Casimir bounds for spins 1 and 5/2 on a 9-site fragment of the honeycomb lattice

Sites 1, 4, 5, 6, 9 have spin s = 5/2; sites 2, 3, 7, 8 have spin s = 1. H = Σ J Sᵢ·Sⱼ over 8 bonds:
J = 3 on 1–2, 2–4, 3–5, 6–8, 7–9, 8–9
J = 1 on 5–6
J = −1 on 2–3
Bound E₀, the lowest of its 629,856 energies, by splitting H into solvable pieces.

Bounds are rounded outwards (lower ones down, upper ones up). Gaps, the slack and its shares come from the printed numbers.

If H is a sum of pieces, E₀ is at least the sum of their lowest eigenvalues. S(A) sums the spins on the sites A, so S(A)² = Σ s(s+1) + 2Σ Sᵢ·Sⱼ. Two such spins of sizes a and b, coupled to c (written a ⊗ b → c), have S(A)·S(B) = [c(c+1) − a(a+1) − b(b+1)]/2. Images are under (1 4).

Minimizing each bond, E₀ ≥ −6×3×1×(5/2 + 1) − 1×1 − (5/2)×(5/2 + 1) = −72.75. That would need S₂·S(1,4) = −2×3.5 = −7, below its minimum −6.

A star is a site with some of its neighbours. A linear program shares the couplings among stars:
  3 S₂·S(1,4) ≥ −3×1×(5 + 1) = −18
  S₅·S(3,6) ≥ −(5/2)×(7/2 + 1) = −11.25
  3 S₈·S(6,9) ≥ −3×1×(5 + 1) = −18
  −S₂·S₃ ≥ −1×1 = −1
  2 S₃·S₅ ≥ −2×1×(5/2 + 1) = −7
  3 S₇·S₉ ≥ −3×1×(5/2 + 1) = −10.5
Pairs in several pieces get their full J: 2 + 1 = 3 on 3–5. So E₀ ≥ −18 − 11.25 − 18 − 1 − 7 − 10.5 = −65.75.

Any state's mean energy bounds E₀ from above. A collinear state with 2, 3, 6, 9 down satisfies every bond and gives −6×7.5 − 6.25 − 1 = −52.25. In a coupled state Sᵢ acts as gᵢS(A) (projection theorem), with g = 1 at first. Joining A to B adds the energy K times the product S(A)·S(B), where K = Σ J gᵢgⱼ over the bonds between them:
  Align S(1,4) to 5: g = 1/2.
  S₇ with S₉, 1 ⊗ 5/2 → 3/2: product (3.75 − 2 − 8.75)/2 = −3.5, K = 3, energy −10.5; g scales by (2 − 3.5)/3.75 = −2/5 and 7/5.
  S₆ with S(7,9), 5/2 ⊗ 3/2 → 4: product (20 − 8.75 − 3.75)/2 = 3.75, K = 0, energy 0; g scales by (8.75 + 3.75)/20 = 5/8 and 3/8.
  S(6,7,9) with S₈, 4 ⊗ 1 → 3: product (12 − 20 − 2)/2 = −5, K = 3×(5/8) + 3×(21/40) = 3.45, energy −17.25; g scales by (20 − 5)/12 = 5/4 and −1/4.
  S₃ with S(6,7,8,9), 1 ⊗ 3 → 4: product (20 − 2 − 12)/2 = 3, K = 0, energy 0; g scales by (2 + 3)/20 = 1/4 and 3/4.
  S(1,4) with S₂, 5 ⊗ 1 → 4: product (20 − 30 − 2)/2 = −6, K = 2×3×(1/2) = 3, energy −18; g scales by (30 − 6)/20 = 6/5 and −1/5.
  S(3,6,7,8,9) with S₅, 4 ⊗ 5/2 → 3/2: product (3.75 − 20 − 8.75)/2 = −12.5, K = 3×(1/4) + 1×(75/128) = 171/128, energy −4275/256; g scales by (20 − 12.5)/3.75 = 2 and −1.
  S(1,2,4) with S(3,5…9), 4 ⊗ 3/2 → 5/2: product (8.75 − 20 − 3.75)/2 = −7.5, K = −1×(−1/5)×(1/2) = 0.1, energy −0.75.
So E₀ ≤ −10.5 − 17.25 − 18 − 4275/256 − 0.75 < −63.199, with S = 5/2.

method | certified E₀ | relative gap to −64.164
8 bonds | ≥ −72.750 | 13%
+ 9 stars | ≥ −65.750 | 2.5%
+ mixtures of S(A)², S(B)², S(A)·S(B) (1 s) | ≥ −65.750 | 2.5%
SDP, ⟨O†O⟩ ≥ 0 for O linear in the spins (29 moments, <0.1 s) | ≥ −86.050 | 34%
SDP, O quadratic (492 moments, 0.3 s) | ≥ −64.234 | 0.11%
collinear | ≤ −52.250 | 19%
coupled | ≤ −63.199 | 1.5%
matrix-product state (32 multiplets kept, S = 5/2, 1 s) | ≤ −64.164 | 0

Uncertified ⟨Sᵢ·Sⱼ⟩, averaged over images, in the matrix-product state (coupled state in brackets): −3.00 (−3.00) on 1–2, 0.63 (0.75) on 2–3, −3.41 (−3.13) on 3–5, −7.41 (−7.32) on 5–6, −2.90 (−3.13) on 6–8, −3.46 (−3.50) on 7–9, −2.94 (−2.63) on 8–9. The last split's slack, −64.164 + 65.75 = 1.586, divides among its pieces by how far their means in that state (from unrounded correlations) exceed their minima:
piece | mean | minimum | share with images
3 S₈·S(6,9) | −17.514 | −18 | 31%
S₅·S(3,6) | −10.824 | −11.25 | 27%
−S₂·S₃ | −0.63 | −1 | 23%
2 S₃·S₅ | −6.824 | −7 | 11%
3 S₇·S₉ | −10.39 | −10.5 | 7%
3 S₂·S(1,4) | −17.984 | −18 | 1%